Magnetization steps of spins 3/2 on a sawtooth ring of 3 triangles

All 6 sites have spin s = 3/2. H = Σ J Sᵢ·Sⱼ over 9 bonds:
J = 3 on 1–2, 1–6, 2–3, 3–4, 4–5, 5–6
J = 2 on 1–3, 1–5, 3–5
Bound the lowest energy E(S) of each total spin. With M the total Sᶻ, which M are provably the ground state's in H − hM?

Bounds on E(S) are rounded outwards (lower ones down, upper ones up), and the largest ε is rounded up. Gaps, steps and percentages come from the printed numbers.

The polarized state has E(9) = 6×6.75 + 3×4.5 = 54. A magnon Σ uᵢS⁻ᵢ lowers this by ε if εuᵢ = Σⱼ J sⱼ(uᵢ − uⱼ). Here Σⱼ J sⱼ is 15 on {1,3,5} and 9 on {2,4,6}, which leads to ε(ε − 18)(ε² − 27ε + 567/4)² = 0. The largest ε is the top root of ε² − 27ε + 567/4, just under 19.864 (2-fold). With each spin split into 2s spins 1/2, magnons are bosons whose hard cores and SᶻSᶻ repulsion (J > 0) only raise the energy, so E(9 − k) ≥ 54 − 19.864k, and ε is the saturation field.

For S = 3, split H − 9M into solvable pieces, whose minima add up to a lower bound. S(A) sums the spins on the sites A, and a ⊗ b → c gives the sizes of two spins and of their sum. M′ is a piece's own M:
  S₁·S(2,6) − 3M′ is least at 3/2 ⊗ 3 → 5/2: −3.5 − 3×(5/2) = −11; likewise S₃·S(2,4) and S₅·S(4,6)
  S(1,2,3)² − 3M′ is least at spin 1/2: 0.75 − 3×(1/2) = −0.75; likewise S(1,5,6)² and S(3,4,5)²
Bonds in several pieces get their full J: 2 + 1 = 3 on 1–2 (and bonds equivalent by symmetry). The pieces' fields total 3×3 = 9 on every site. Subtract the squares' s(s+1) terms, 33.75. The sum is −3×11 − 3×0.75 − 33.75 = −69, so at M = S, E(S) ≥ −69 + 9S.

A moment bound minimizes ⟨H⟩ requiring only ⟨O†O⟩ ≥ 0 for spin polynomials O of a given degree (at degree 3, scalars and vectors on connected sites), and that S² acts as S(S+1) in the moments used. From degree 2 it also uses two facts about a sector's lowest state: ⟨[H, Sᵢ·Sⱼ×Sₖ]⟩ = 0, and ⟨[O, [H, O]]⟩ ≥ 0 for O = Σ c Sᵢ·Sⱼ. At S = 3 the sizes are 4 (<0.1 s), 30 (<0.1 s) and 119 (0.1 s) moments. Certified bounds on E(S), with the pieces retuned for each S:
S | multiplets | magnons ≥ | pieces ≥ | degree 1 ≥ | degree 2 ≥ | degree 3 ≥ | trial ≤
8 | 5 | 34.136 | 31.500 | 21.041 | 33.877 | 34.135 | 34.137
7 | 15 | 14.272 | 11.000 | 3.845 | 16.066 | 16.371 | 16.513
6 | 35 | −5.592 | −7.500 | −10.976 | 0.574 | 0.900 | 1.112
5 | 64 | −25.456 | −21.000 | −23.393 | −12.594 | −12.205 | −11.873
4 | 96 | −45.320 | −33.000 | −33.364 | −23.427 | −22.953 | −22.469
3 | 120 | −65.184 | −42.000 | −40.832 | −31.889 | −31.312 | −30.796
2 | 120 | −85.048 | −49.500 | −45.700 | −37.923 | −37.236 | −36.580
1 | 90 | −104.912 | −49.500 | −47.772 | −41.362 | −40.572 | −39.952
0 | 34 | −124.776 | −49.500 | −45.001 | −41.614 | −41.285 | −41.148
At S = 0 the degree 3 minimization didn't converge, so that bound holds but may be needlessly low.

Relative to the spectrum's width, about 54 + 41.148 = 95.148, the worst gaps to the trial energies are 88% for magnons (at S = 0), 14% for pieces (at S = 2), 14% for degree 1 (at S = 8), 1.5% for degree 2 (at S = 1) and 0.69% for degree 3 (at S = 2).

M = S is lowest wherever its trial energy − hS is below the lower bound − hS′ of every other spin S′. That proves these steps below saturation:
  M = 0 between h = 0 and −40.572 + 41.148 = 0.576
  M = 1 between h = −39.952 + 41.285 = 1.333 and −37.236 + 39.952 = 2.716
  M = 2 between h = −36.58 + 40.572 = 3.992 and −31.312 + 36.58 = 5.268
  M = 3 between h = −30.796 + 37.236 = 6.44 and −22.953 + 30.796 = 7.843
  M = 4 between h = −22.469 + 31.312 = 8.843 and −12.205 + 22.469 = 10.264
  M = 5 between h = −11.873 + 22.953 = 11.08 and 0.9 + 11.873 = 12.773
  M = 6 between h = 1.112 + 12.205 = 13.317 and 16.371 − 1.112 = 15.259
  M = 7 between h = 16.513 − 0.9 = 15.613 and 34.136 − 16.513 = 17.623
  M = 8 between h = 34.137 − 16.371 = 17.766 and 54 − 34.137 = 19.863
The widest of these, at 8/9 of the full M, spans 11% of the saturation field.